Hydrogen at the focus of a hard spheroid

Let r₁ and r₂ be the distances from z = −1.5 and z = 1.5 on the axis. An electron is kept to r₁ + r₂ < 9, with ψ = 0 on the boundary and H = −½∇² − 1/r₂, in atomic units. Enclose E, the lowest level with L_z = 2, in the 3D continuum.

Bounds are rounded outwards (lower ones down, upper ones up), as are the least and greatest ratios before they are added. Gaps come from the printed numbers.

Removing the wall gives E ≥ −1/18. The ball of radius 3 about the nucleus fits inside, so a local-energy bound in it gives E ≤ 1.293. The ball of radius 6 contains the cavity, so a local-energy bound in it gives E ≥ 0.18034.

With ξ, η = (r₁ ± r₂)/3 and ψ = (x + iy)² f(ξ)g(η), 2r₁r₂(H − ε)ψ/ψ = α(ξ) + β(η), where
  αf = (1 − ξ²)f″ − 6ξf′ − (4.5εξ² + 3ξ)f,
  βg = (η² − 1)g″ + 6ηg′ + (4.5εη² − 3η)g.
For positive f and g that vanish at the wall, min α + min β ≥ 0 proves E ≥ ε, and max α + max β ≤ 0 proves E ≤ ε, since (H − ε)ψ/ψ then has one sign (Barta). Put ξ = 1 + 2t in f and η = 1 − 2t in g, with derivatives in t from now on. When a quotient's numerator and denominator are expanded in t^j(1 − t)^(n − j), it is a weighted mean of the ratios of their coefficients.

At ε = 0.53:
  αf = −(t + t²)f″ − (3 + 6t)f′ − (5.385 + 15.54t + 9.54t²)f, and a finite α needs f″(1) = −(9/2)f′(1),
  f = (1 − t)(34 − 28t − 7t² + 12t³ − 3t⁴) = 34 − 62t + 21t² + 19t³ − 15t⁴ + 3t⁵,
  α = (2.91 + 12.42t − 40.545t² + 26.28t³ + 46.455t⁴ − 67.86t⁵ + 28.62t⁶)/(34 − 28t − 7t² + 12t³ − 3t⁴),
  with ratios 2.91/34 ≈ 0.086, 29.88/176 ≈ 0.170, 65.205/363 ≈ 0.180, 46.5/384 ≈ 0.121, 49.875/221 ≈ 0.226, 21.27/66 ≈ 0.322, 8.28/8 ≈ 1.035.
  βg = −(t − t²)g″ − (3 − 6t)g′ − (0.615 + 3.54t − 9.54t²)g,
  g = 10 − 2t − 7t² + 3t³,
  β = (−0.15 + 9.83t − 36.215t² + 75.855t³ − 77.4t⁴ + 28.62t⁵)/(10 − 2t − 7t² + 3t³),
  with ratios −0.15/10 ≈ −0.015, 9.08/48 ≈ 0.189, 1.605/85 ≈ 0.019, 24.69/70 ≈ 0.353, 4.235/27 ≈ 0.157, 0.54/4 ≈ 0.135.
Since 0.08 − 0.02 > 0, E ≥ 0.53.

At ε = 0.57:
  αf = −(t + t²)f″ − (3 + 6t)f′ − (5.565 + 16.26t + 10.26t²)f,
  f = (1 − t)(32 − 21t − 16t² + 17t³ − 4t⁴) = 32 − 53t + 5t² + 33t³ − 21t⁴ + 4t⁵,
  α = (−19.08 + 33.545t − 25.82t² − 34.985t³ + 110t⁴ − 109.38t⁵ + 41.04t⁶)/(32 − 21t − 16t² + 17t³ − 4t⁴),
  with ratios −19.08/32 ≈ −0.596, −80.935/171 ≈ −0.473, −144.295/359 ≈ −0.402, −184.415/383 ≈ −0.482, −100.625/221 ≈ −0.455, −44.37/66 ≈ −0.672, −4.68/8 ≈ −0.585.
  βg = −(t − t²)g″ − (3 − 6t)g′ − (0.435 + 4.26t − 10.26t²)g,
  g = 8 − 2t − 5t² + 2t³,
  β = (2.52 − 5.21t − 7.225t² + 47.91t³ − 59.82t⁴ + 20.52t⁵)/(8 − 2t − 5t² + 2t³),
  with ratios 2.52/8 ≈ 0.315, 7.39/38 ≈ 0.194, −2.865/67 ≈ −0.043, 20.175/55 ≈ 0.367, 6.085/21 ≈ 0.290, −1.305/3 ≈ −0.435.
Since −0.40 + 0.37 < 0, E ≤ 0.57.

Polynomials fitted to flatten α and β do better, and are checked exactly. Numerical solutions guide the fits and each ε. The ranges are taken at ε ≈ E, and gaps are relative to the rise 0.606 above the free level. Degree 3 gave no enclosure.
degree | range of α | range of β | lower | upper | relative gap | seconds
2 | 18 | 0.80 | 0.3 | 1.7 | 2.3 | 0.1
4 | 0.62 | 0.019 | 0.532 | 0.576 | 0.073 | 0.1
6 | 0.0085 | 2.1e-4 | 0.55051 | 0.55107 | 9.2e-4 | 0.1
8 | 7.0e-5 | 1.5e-6 | 0.5507784 | 0.5507830 | 7.6e-6 | 0.1
11 | 9.8e-9 | 3.3e-10 | 0.55078067817 | 0.55078067881 | 1.1e-9 | 0.1
α and β approach the separation constants −0.1585 and 0.1585 (uncertified).

Scaling the wall and both foci together:
focus's z | lower | upper
1.05 | 1.349567 | 1.349568
1.35 | 0.725881 | 0.725882
1.5 | 0.550780 | 0.550781
2.1 | 0.203240 | 0.203241